Stacking of close-packed layers, with J₁, J₂, J₃ and K

An infinite stack of close-packed layers has each layer in position A, B or C, unlike the one below. Let σᵢ = +1 if the step to layer i is A→B, B→C or C→A, and −1 otherwise. The energy is the sum over i of w = −J₁σᵢ₋₁σᵢ − J₂σᵢ₋₂σᵢ − J₃σᵢ₋₃σᵢ − Kσᵢ₋₅σᵢ₋₄σᵢ₋₁σᵢ. Bound the least energy per layer, E₀, over all sequences, for (J₁, J₂, J₃, K) = (1, 1, 3, −4), (−2, −2, −1, −1) and (−4, −3, 2, 1).

Call a layer h if its two neighbours have the same position, and c otherwise. Then σ changes sign exactly at the h layers, so the letters fix every term. A sequence is a walk v → v′ on 16 states, the last four symbols, and w(x) is the cost of appending x. For any function u, u(v′) − u(v) telescopes, so E₀ ≥ min [w + u(v′) − u(v)] over all steps. Any cycle's mean cost is an upper bound, and the best u reaches the minimum mean cycle.

For (1, 1, 3, −4), no step is cheaper than appending c to hccc, so E₀ ≥ −1 − 1 − 3 − 4 = −9.

v | w(c) | w(h)
cccc | −1 | 1
ccch | 7 | −7
cchc | 5 | −5
cchh | 1 | −1
chcc | −1 | 1
chch | 7 | −7
chhc | 5 | −5
chhh | 1 | −1
hccc | −9 | 9
hcch | −1 | 1
hchc | −3 | 3
hchh | −7 | 7
hhcc | −9 | 9
hhch | −1 | 1
hhhc | −3 | 3
hhhh | −7 | 7

Write the state as abde, with c = +1 and h = −1. A linear program finds the best polynomial u of each degree.
Karp's algorithm finds the cycle (cccchhhh) = 24R, which gives E₀ ≤ −9/2. Gaps are relative to the full range of the energy per layer, from the minimum to the maximum mean cycle, 23/2.
Degree 1, 4 coefficients: u = a + b gives E₀ ≥ −7, a gap of 22%.
Degree 2, 10 coefficients: nothing is gained, and the gap stays at 22%.
Degree 3, 14 coefficients: u = (4a + 11b + 8d + 5e − 4ab − 4ad + 12ae + 25abd − 22abe + 25ade + 24bde)/16 gives E₀ ≥ −9/2. Then no excess Δ = w + u(v′) − u(v) + 9/2 is negative:

v | u | Δ(c) | Δ(h)
cccc | 21/4 | 7/2 | 0
ccch | −1/4 | 29/4 | 0
cchc | −9/2 | 15 | 0
cchh | 9/4 | 27/4 | 0
chcc | 1 | 13/4 | 7/2
chch | −4 | 18 | 2
chhc | 7/2 | 9/4 | 2
chhh | −5/4 | 9/2 | 0
hccc | 3/4 | 0 | 25/2
hcch | −1 | 0 | 35/4
hchc | 5/2 | 0 | 1
hchh | 1/2 | 1/2 | 39/4
hhcc | −15/4 | 0 | 65/4
hhch | 6 | 0 | 0
hhhc | −9/4 | 0 | 63/4
hhhh | −19/4 | 0 | 23/2

Δ vanishes along hhhh → hhhc → hhcc → hccc → cccc → ccch → cchh → chhh → hhhh, which repeats (cccchhhh), the polytype 24R with layers ABCABCBCBCABCACACABCABAB, so E₀ = (2K − J₂)/2 = −9/2. No other cycle ties. A cheapest fault, …(cccchhhh) ccccchhhh (cccchhhh)…, pays 7/2 on cccc → cccc. Now vary J₂ alone. As E₀ is concave, certificates at the crossings and limits (not shown) prove the whole table.

a ground state | E₀ | range
(ch) = 4H | 4 + J₂ | J₂ ≤ −20
(chchh) = 10H | (3J₂ − 20)/5 | −20 ≤ J₂ ≤ 0
(cccchhhh) = 24R | (−8 − J₂)/2 | 0 ≤ J₂ ≤ 8
(c) = 3C | −J₂ | J₂ ≥ 8

For (−2, −2, −1, −1), no step is cheaper than appending h to cccc, so E₀ ≥ −2 − 2 − 1 − 1 = −6.

v | w(c) | w(h)
cccc | 6 | −6
ccch | 0 | 0
cchc | 4 | −4
cchh | 2 | −2
chcc | 6 | −6
chch | 0 | 0
chhc | 4 | −4
chhh | 2 | −2
hccc | 4 | −4
hcch | −2 | 2
hchc | 2 | −2
hchh | 0 | 0
hhcc | 4 | −4
hhch | −2 | 2
hhhc | 2 | −2
hhhh | 0 | 0

Karp's algorithm finds the cycle (cchch) = 15R, which gives E₀ ≤ −2. Gaps are relative to the full range, 8.
Degree 1, 4 coefficients: u = (−2d − 3e)/2 gives E₀ ≥ −3, a gap of 13%.
Degree 2, 10 coefficients: u = (a + b − d − 3e + ad + be − 2de)/2 gives E₀ ≥ −2. Then no excess Δ = w + u(v′) − u(v) + 2 is negative:

v | u | Δ(c) | Δ(h)
cccc | −1 | 8 | 0
ccch | 3 | 0 | 0
cchc | 1 | 2 | 0
cchh | 1 | 2 | 0
chcc | −3 | 8 | 0
chch | 3 | 0 | 0
chhc | −1 | 2 | 0
chhh | 1 | 2 | 0
hccc | −3 | 8 | 4
hcch | 1 | 0 | 4
hchc | 1 | 0 | 2
hchh | 1 | 0 | 2
hhcc | −5 | 8 | 4
hhch | 1 | 0 | 4
hhhc | −1 | 0 | 2
hhhh | 1 | 0 | 2

Δ vanishes along chch → hchc → chcc → hcch → cchc → chch, which repeats (cchch), the polytype 15R with layers ABCACBCABACABCB, so E₀ = (3J₂ + 3J₃ + 3K − J₁)/5 = −2. Other cycles, such as (cchchhch) = 8H, have no excess either. In all, 9 steps on 8 states lie on such cycles. The largest eigenvalue of their adjacency matrix is the root 1.1148 of x⁸ − x³ − 1, whose logarithm, 0.109, is the residual entropy per layer. Now vary J₃ alone.

a ground state | E₀ | range
(cch) = 6H | (3J₃ − 1)/3 | J₃ ≤ −8/3
(cchch) = 15R | (3J₃ − 7)/5 | −8/3 ≤ J₃ ≤ −1
(cchchhch) = 8H | −2 | −1 ≤ J₃ ≤ −1/3
(chchh) = 10H | (−11 − 3J₃)/5 | −1/3 ≤ J₃ ≤ 4/3
(chh) = 9R | (−5 − 3J₃)/3 | J₃ ≥ 4/3

For (−4, −3, 2, 1), no step is cheaper than appending h to hchc, so E₀ ≥ −4 − 3 − 2 − 1 = −10.

v | w(c) | w(h)
cccc | 4 | −4
ccch | 2 | −2
cchc | 8 | −8
cchh | −2 | 2
chcc | 4 | −4
chch | 2 | −2
chhc | 8 | −8
chhh | −2 | 2
hccc | 6 | −6
hcch | 4 | −4
hchc | 10 | −10
hchh | 0 | 0
hhcc | 6 | −6
hhch | 4 | −4
hhhc | 10 | −10
hhhh | 0 | 0

Karp's algorithm finds the cycle (ch) = 4H, which gives E₀ ≤ −4. Gaps are relative to the full range, 8.
Degree 1, 4 coefficients: u = (−2a − 2b − 7e)/3 gives E₀ ≥ −16/3, a gap of 17%.
Degree 2, 10 coefficients: u = ae − b − 2e − bd − be gives E₀ ≥ −4. Then no excess Δ = w + u(v′) − u(v) + 4 is negative:

v | u | Δ(c) | Δ(h)
cccc | −4 | 8 | 4
ccch | 0 | 4 | 4
cchc | −2 | 16 | 0
cchh | 2 | 0 | 4
chcc | 2 | 0 | 0
chch | 2 | 0 | 4
chhc | 0 | 12 | 0
chhh | 0 | 0 | 8
hccc | −6 | 12 | 4
hcch | 2 | 4 | 0
hchc | −4 | 20 | 0
hchh | 4 | 0 | 0
hhcc | 0 | 4 | 0
hhch | 4 | 0 | 0
hhhc | −2 | 16 | 0
hhhh | 2 | 0 | 4

Δ vanishes along chch → hchc → chch, which repeats (ch), the polytype 4H with layers ABCB, so E₀ = J₂ − K = −4. Other cycles, such as (chh) = 9R and (chhh) = 8H, have no excess either. In all, 8 steps on 7 states lie on such cycles. The largest eigenvalue of their adjacency matrix is the root 1.2207 of x⁴ − x − 1, whose logarithm, 0.199, is the residual entropy per layer. Now vary J₂ alone.

a ground state | E₀ | range
(ch) = 4H | J₂ − 1 | J₂ ≤ −3
(chhh) = 8H | −4 | −3 ≤ J₂ ≤ 1
(h) = 2H | −3 − J₂ | J₂ ≥ 1